A sum of squares for two coupled anharmonic coordinates

(a) A particle in two dimensions has H = −∇² + V with V = x⁴/2 + y⁴ + xy² (ħ²/2m = 1). E₀ is its lowest energy. Enclose E₀ between a sum of squares and a Gaussian.
(b) As in (a), with V = x⁴ + y⁴ + xy².
(c) As in (a), with V = 4x⁴ + y⁴ + xy².

Bounds are rounded outwards (lower ones down, upper ones up). Gaps and percentages come from the rounded numbers as printed.

(a) For any real vector field W, H = ΣAᵢ†Aᵢ + U with Aᵢ = ∂ᵢ + Wᵢ and U = V + div W − |W|². So E₀ ≥ min U.

W = (x/2, y/2) has div W = 1 and |W|² = x²/4 + y²/4, so
  U = x⁴/2 + y⁴ + xy² − x²/4 − y²/4 + 1
    = (1/2)(x² − y²/2 − 1/4)² + (7/8)(y² − 1/2)² + (1/2)(xy + y)² + 3/4
and E₀ ≥ 3/4 = 0.75.

W = (2x/3 + 1/6, 2y/3) has div W = 4/3 and |W|² = 4x²/9 + 4y²/9 + 2x/9 + 1/36, so
  U = x⁴/2 + y⁴ + xy² − 4x²/9 − 4y²/9 − 2x/9 + 47/36
    = (1/2)(x² − 7/9)² + (y² + x/2 − 2/9)² + x²/12 + 103/108
and E₀ ≥ 103/108 > 0.95.

W = (3y²/5 + 4x/5, 4y/5) has div W = 8/5 and |W|² = 9y⁴/25 + 24xy²/25 + 16x²/25 + 16y²/25, so
  U = x⁴/2 + 16y⁴/25 + xy²/25 − 16x²/25 − 16y²/25 + 8/5
    = (1/2)(x² − 13/20)² + (16/25)(y² + x/32 − 33/64)² + (3/320)(x + 11/10)² + y²/50 + 4829/4000
and E₀ ≥ 4829/4000 > 1.20.

Upper bound. Let ψ² be Gaussian with variances (α, β) and mean (x₀, 0), so that its kinetic energy is 1/(4α) + 1/(4β). Here ⟨V⟩ = x₀⁴/2 + 3x₀²α + 3α²/2 + 3β² + x₀β. With α = 2/5, β = 2/5 and x₀ = −1/5, E₀ ≤ (5/8 + 5/8) + (361/1250 + 12/25 − 2/25) = 4847/2500 < 1.94.

So 1.20 ≤ E₀ ≤ 1.94, a gap of 39% of the zero-point energy (1.89). Numerically (uncertified) E₀ ≈ 1.861. On the same scale the lower bounds 0.75, 0.95 and 1.20 miss it by 59%, 48% and 35%, and the upper by 4.2%.

(b) W = (2x/3, 2y/3) has div W = 4/3 and |W|² = 4x²/9 + 4y²/9, so
  U = x⁴ + y⁴ + xy² − 4x²/9 − 4y²/9 + 4/3
    = (x² − 17/36)² + (y² + x/2 − 2/9)² + (1/4)(x + 4/9)² + 437/432
and E₀ ≥ 437/432 > 1.01.

W = (x + 1/4, y) has div W = 2 and |W|² = x² + y² + x/2 + 1/16, so
  U = x⁴ + y⁴ + xy² − x² − y² − x/2 + 31/16
    = (x² − 5/8)² + (y² + x/2 − 1/2)² + 83/64
and E₀ ≥ 83/64 > 1.29.

W = (y²/2 + x, y) has div W = 2 and |W|² = y⁴/4 + xy² + x² + y², so
  U = x⁴ + 3y⁴/4 − x² − y² + 2
    = (x² − 1/2)² + (3/4)(y² − 2/3)² + 17/12
and E₀ ≥ 17/12 > 1.41.

Upper bound. Here ⟨V⟩ = x₀⁴ + 6x₀²α + 3α² + 3β² + x₀β. With α = 1/3, β = 1/3 and x₀ = 0, E₀ ≤ (3/4 + 3/4) + (1/3 + 1/3) = 13/6 < 2.17.

So 1.41 ≤ E₀ ≤ 2.17, a gap of 36% of the zero-point energy (2.11). Numerically (uncertified) E₀ ≈ 2.094. On the same scale the lower bounds 1.01, 1.29 and 1.41 miss it by 51%, 38% and 32%, and the upper by 3.6%.

(c) W = (x, y) has div W = 2 and |W|² = x² + y², so
  U = 4x⁴ + y⁴ + xy² − x² − y² + 2
    = 4(x² − 1/4)² + (y² + x/2 − 1/2)² + (3/4)(x + 1/3)² + 17/12
and E₀ ≥ 17/12 > 1.41.

W = (3x/2, y) has div W = 5/2 and |W|² = 9x²/4 + y², so
  U = 4x⁴ + y⁴ + xy² − 9x²/4 − y² + 5/2
    = 4(x² − 13/32)² + (y² + x/2 − 1/2)² + (3/4)(x + 1/3)² + 1157/768
and E₀ ≥ 1157/768 > 1.50.

W = (5x/3 + 1/6, y) has div W = 8/3 and |W|² = 25x²/9 + y² + 5x/9 + 1/36, so
  U = 4x⁴ + y⁴ + xy² − 25x²/9 − y² − 5x/9 + 95/36
    = 4(x² − 7/18)² + (y² + x/2 − 1/2)² + (1/12)(x − 1/3)² + 575/324
and E₀ ≥ 575/324 > 1.77.

W = (y²/3 + 5x/3, y) has div W = 8/3 and |W|² = y⁴/9 + 10xy²/9 + 25x²/9 + y², so
  U = 4x⁴ + 8y⁴/9 − xy²/9 − 25x²/9 − y² + 8/3
    = 4(x² − 53/144)² + (8/9)(y² − x/16 − 9/16)² + (47/288)(x − 9/47)² + 447721/243648
and E₀ ≥ 447721/243648 > 1.83.

Upper bound. Here ⟨V⟩ = 4x₀⁴ + 24x₀²α + 12α² + 3β² + x₀β. With α = 1/5, β = 2/5 and x₀ = 0, E₀ ≤ (5/4 + 5/8) + (12/25 + 12/25) = 567/200 < 2.84.

So 1.83 ≤ E₀ ≤ 2.84, a gap of 37% of the zero-point energy (2.74). Numerically (uncertified) E₀ ≈ 2.732. On the same scale the lower bounds 1.41, 1.50, 1.77 and 1.83 miss it by 48%, 45%, 35% and 33%, and the upper by 3.9%.